Relaxation rate of a birth–death process with stimulated and spontaneous emission

A count n = 0, 1, 2, … rises by one at rate b(n) = 0.5n(n − 1) + 3(n + 1) (pairwise autocatalysis + stimulated and spontaneous emission) and falls by one at rate d(n) = 0.05n(n − 1)(n − 2) + 8n²/(n² + 1) (three-body loss + sigmoidal predation). Bound the generator's gap Δ, with no cut-off on n.

Bounds are rounded outwards (lower ones down, upper ones up), and the constant B in Hardy's inequality is rounded up. Percentages come from the printed bounds.

For any observable f, the differences f(n+1) − f(n) decay under a tridiagonal matrix whose row n is −d(n), a(n) = b(n) + d(n+1), −b(n+1). Constants drop out, so its lowest level is Δ. A positive trial vector with successive ratios v(n) gives Chen's Barta-type bound Δ ≥ inf κ(n), κ = a(n) − d(n)/v(n−1) − b(n+1)v(n).
With v = 1, κ = (3n⁶ − 17n⁵ − 97n⁴ − 183n³ − 220n² + 154n + 40)/[20(n² + 1)(n² + 2n + 2)], and runs 1, −1.6, −3.9, −4.77, −5.04, −4.91, −4.44, …. Its least value is at n = 4, and gives no bound.

From π(n+1)/π(n) = b(n)/d(n+1), the equilibrium π runs 0.0010, 0.00078, 0.00073, 0.00098, 0.0017, 0.0033, 0.0067, 0.0132, 0.0240, 0.0399, 0.0600, 0.0814, 0.1002, 0.1122, 0.1150, 0.1082, 0.0941, 0.0759, 0.0571, 0.0401, 0.0265, 0.0165, …, with median 14 and peaks at 0 and 14. Hardy's inequality gives Δ ≥ 1/(4B), where B is the largest product of a tail's probability and the resistance Σ1/(πb) between it and the median. From the unrounded π, the largest on each side are 0.001827 × 463.9 for n ≤ 1 and 0.2366 × 0.1865 for n ≥ 17. So Δ ≥ 1/(4 × 0.848) ≥ 0.294.

To force κ ≥ x, take p(n) = b(n+1)v(n) from the pivots p(n) = a(n) − x − b(n)d(n)/p(n−1). Long values of b, d and a are shown to five digits, but used unrounded:
n | b | d | a | p at x = 0.84, rounded down | at 0.85, up
0 | 3 | 0 | 7 | 6.16 | 6.15
1 | 6 | 4 | 12.4 | 7.663 | 7.648
2 | 10 | 6.4 | 17.5 | 8.308 | 8.282
3 | 15 | 7.5 | 2017/85 | 9.348 | 9.296
4 | 21 | 742/85 | 412/13 | 11.24 | 11.13
5 | 28 | 139/13 | 1546/37 | 14.3 | 14.04
6 | 36 | 510/37 | 54.34 | 18.79 | 18.15
7 | 45 | 18.34 | 4529/65 | 24.91 | 23.36
8 | 55 | 1604/65 | 88.102 | 32.77 | 29.16
9 | 66 | 6786/205 | 109.92 | 42.41 | 34.15
10 | 78 | 4436/101 | 135.43 | 53.81 | 34.27
11 | 91 | 7007/122 | 164.94 | 66.97 | 11.59
12 | 105 | 73.945 | 16894/85 | 81.97 | −472
13 | 120 | 7969/85 | 237.16 | 99.06 | –
14 | 136 | 117.16 | 280.46 | 118.7 | –
15 | 153 | 144.46 | 328.97 | 141.9 | –
16 | 171 | 175.97 | 382.97 | 170 | –
17 | 190 | 211.97 | 442.78 | 205 | –
18 | 210 | 252.78 | 508.68 | 248.8 | –
19 | 231 | 298.68 | 580.98 | – | –
As p(18) ≥ b(19), continue with v = 1. Then κ(19 + j) − 0.84 ≥ (15j⁶ + 1625j⁵ + 72581j⁴ + 1706523j³ + 22196538j² + 150627738j + 413162252)/[100(j² + 40j + 401)(j² + 38j + 362)] ≥ 0, so Δ ≥ 0.84. The pivot −472 shows that a finite block has a level at or below 0.85, so Δ ≤ 0.85.

The same two tests, with x optimized:
pivots kept | tail v | Δ ≥ | Δ ≤ | width over the best upper bound | seconds
4 | 1 | none | 1.78 | – | 0.2
7 | 1 | none | 0.963 | – | 0.2
11 | 1 | none | 0.855 | – | 0.2
14 | 1 | 0.817 | 0.8449 | 3.3% | 0.2
18 | 1 | 0.84079 | 0.84205 | 0.15% | 0.2
21 | 1 | 0.841439 | 0.84161 | 0.020% | 0.2
25 | 1 | 0.841504 | 0.841513 | 0.0011% | 0.2

So 0.841504 ≤ Δ ≤ 0.841513, a width of 0.0011% of the upper bound. Hardy reaches 35% of that bound. The test function n has ⟨b⟩/Var n ≈ 143/12.7, about 13.4 times that bound (uncertified).